Effective mass along ∇z from the ground state's density, in a rhombohedral lattice with space group R3̄c

In the infinite continuum, H = −∇² + (∇²√ρ)/√ρ has ground state √ρ, where

ρ = 1 + 0.1 C₁ + 0.25 C₂
C₁ = cos(x + 4z) + cos(y − 4z) + cos(x − y − 4z)
C₂ = [sin(2x − y) − sin(x − 2y) − sin(x + y)] sin 3z

The coordinates are the phases of the reciprocal basis vectors, in which ∇² = ∂x² + ∂x∂y + ∂y² + 0.1∂z². For small k along ∇z the lowest band is φ|k|². Bound φ = m/m*, which is also a mean-field condensate's superfluid fraction at this density.

Bounds are rounded outwards (lower ones down, upper ones up). Percentages come from the printed numbers.

For periodic u, the state √ρ exp(iκ(z + u)) has energy κ²J, where J = ⟨ρ|∇(z + u)|²⟩ is a mean over the cell. The best u is exact to order κ², so φ = min J/0.1. Subdividing the cell proves 0.33 ≤ ρ ≤ 1.67, so φ ≥ 0.33. By Cauchy–Schwarz, any conserved current also gives a lower bound. A uniform one gives φ ≥ 1/⟨1/ρ⟩ ≥ 0.92, and straight streamlines (Leggett) the mean of each line's harmonic mean, φ ≥ 0.92. At fixed z, ρ averages to 1, so no u(z) improves on φ ≤ 1.

Any u has a residual r = ∇·ρ∇(z + u), and correcting it would lower J by exactly ⟨r (−∇·ρ∇)⁻¹ r⟩. Replacing ρ there by its extremes puts the minimum between J − R/0.33 and J − R/1.67, where R = ⟨r (−∇²)⁻¹ r⟩. These eleven waves are needed, with −∇²f = tf:

wave | t | mean square
f₁ = sin(x + 4z) − sin(y − 4z) − sin(x − y − 4z) | 2.6 | 3/2
f₂ = [sin(2x − y) − sin(x − 2y) − sin(x + y)] cos 3z | 3.9 | 3/4
f₃ = sin 6z | 3.6 | 1/2
f₄ = [cos(2x − y) + cos(x − 2y) + cos(x + y)] sin 6z | 6.6 | 3/4
f₅ = sin(3x − 2y − z) + sin(3x − y + z) − sin(2x − 3y − z) − sin(2x + y + z) − sin(x − 3y + z) − sin(x + 2y − z) | 7.1 | 3
f₆ = sin(x − 8z) − sin(y + 8z) − sin(x − y + 8z) | 7.4 | 3/2
f₇ = sin(2x + 8z) − sin(2y − 8z) − sin(2x − 2y − 8z) | 10.4 | 3/2
f₈ = sin(3x − 2y − 7z) + sin(3x − y + 7z) − sin(2x − 3y − 7z) − sin(2x + y + 7z) − sin(x − 3y + 7z) − sin(x + 2y − 7z) | 11.9 | 3
f₉ = sin(3x + 6z) − sin(3y − 6z) − sin(3x − 3y − 6z) | 12.6 | 3/2
f₁₀ = sin(3x − 6z) − sin(3y + 6z) − sin(3x − 3y + 6z) | 12.6 | 3/2
f₁₁ = [cos(4x − 2y) + cos(2x − 4y) + cos(2x + 2y)] sin 6z | 15.6 | 3/4

∇z·∇C₁ = −0.4 f₁ and ∇z·∇C₂ = 0.3 f₂. So u = 0 has r = −0.04 f₁ + 0.075 f₂ and R = 0.04²×(3/2)/2.6 + 0.075²×(3/4)/3.9 ≈ 0.002005, giving 0.939 ≤ φ ≤ 0.988. Next vary u in f₁ and f₂.

−∇·(C₁∇f₁) = −(37/10) f₆ + (13/5) f₇
−∇·(C₂∇f₁) = (29/40) f₅ − (53/40) f₈
−∇·(C₁∇f₂) = (21/20) f₅ + (33/20) f₈
−∇·(C₂∇f₂) = (27/20) f₃ − (33/20) f₄ + (63/40) f₉ − (63/40) f₁₀ − (39/20) f₁₁

With coefficients c₁ and c₂, J = 0.1 + 0.12 c₁ − 0.1125 c₂ + 3.9 c₁² + 2.925 c₂². Near its minimum, u = −0.015 f₁ + 0.019 f₂ has J ≈ 0.097996 and
r = −0.001 f₁ + 0.0009 f₂ − 0.0064125 f₃ + 0.0078375 f₄ + 0.00072375 f₅ − 0.00555 f₆ + 0.0039 f₇ − 0.00810375 f₈ − 0.00748125 f₉ + 0.00748125 f₁₀ + 0.0092625 f₁₁.
Then R ≈ 5.61×10⁻⁵ (its largest parts being 30% from f₈, 12% from f₄ and 12% from f₉), so 0.9782 ≤ φ ≤ 0.9797. The best u has the symmetry of ∇z·∇ρ, and all such waves up to a cutoff give:

symmetrized waves in u | J/0.1 ≤ | φ ≥ | φ ≤ | width/(1 − φ) | time
4 with t ≤ 3.9 | 0.9799 | 0.9783 | 0.9796 | 6.3% | 1 ms
10 with t ≤ 7.4 | 0.97976 | 0.97857 | 0.97952 | 4.6% | 0.7 ms
23 with t ≤ 13.4 | 0.97940 | 0.97918 | 0.97936 | 0.87% | 11 ms
51 with t ≤ 23.9 | 0.979328 | 0.979296 | 0.979322 | 0.13% | 2 ms
114 with t ≤ 41.4 | 0.9793159 | 0.9793142 | 0.9793156 | 0.0068% | 4 ms
251 with t ≤ 70.4 | 0.97931519 | 0.97931513 | 0.97931518 | 0.00024% | 5 ms

So 1.02112171 ≤ m*/m ≤ 1.02112178. Second order in ρ − 1 gives 1 − 0.002005/0.1, which is provably too high, by about 3.1% of 1 − φ. Along ∇x, φ lies in [0.9781, 0.9782], so that direction is heavier.

Changing the modulation gives:

ρ | second order | certified φ
1 + 0.05 C₁ + 0.125 C₂ | 0.9950 | [0.9949, 0.9950]
1 + 0.25 C₂ | 0.9892 | [0.9888, 0.9889]
1 + 0.1 C₁ | 0.9908 | [0.9906, 0.9907]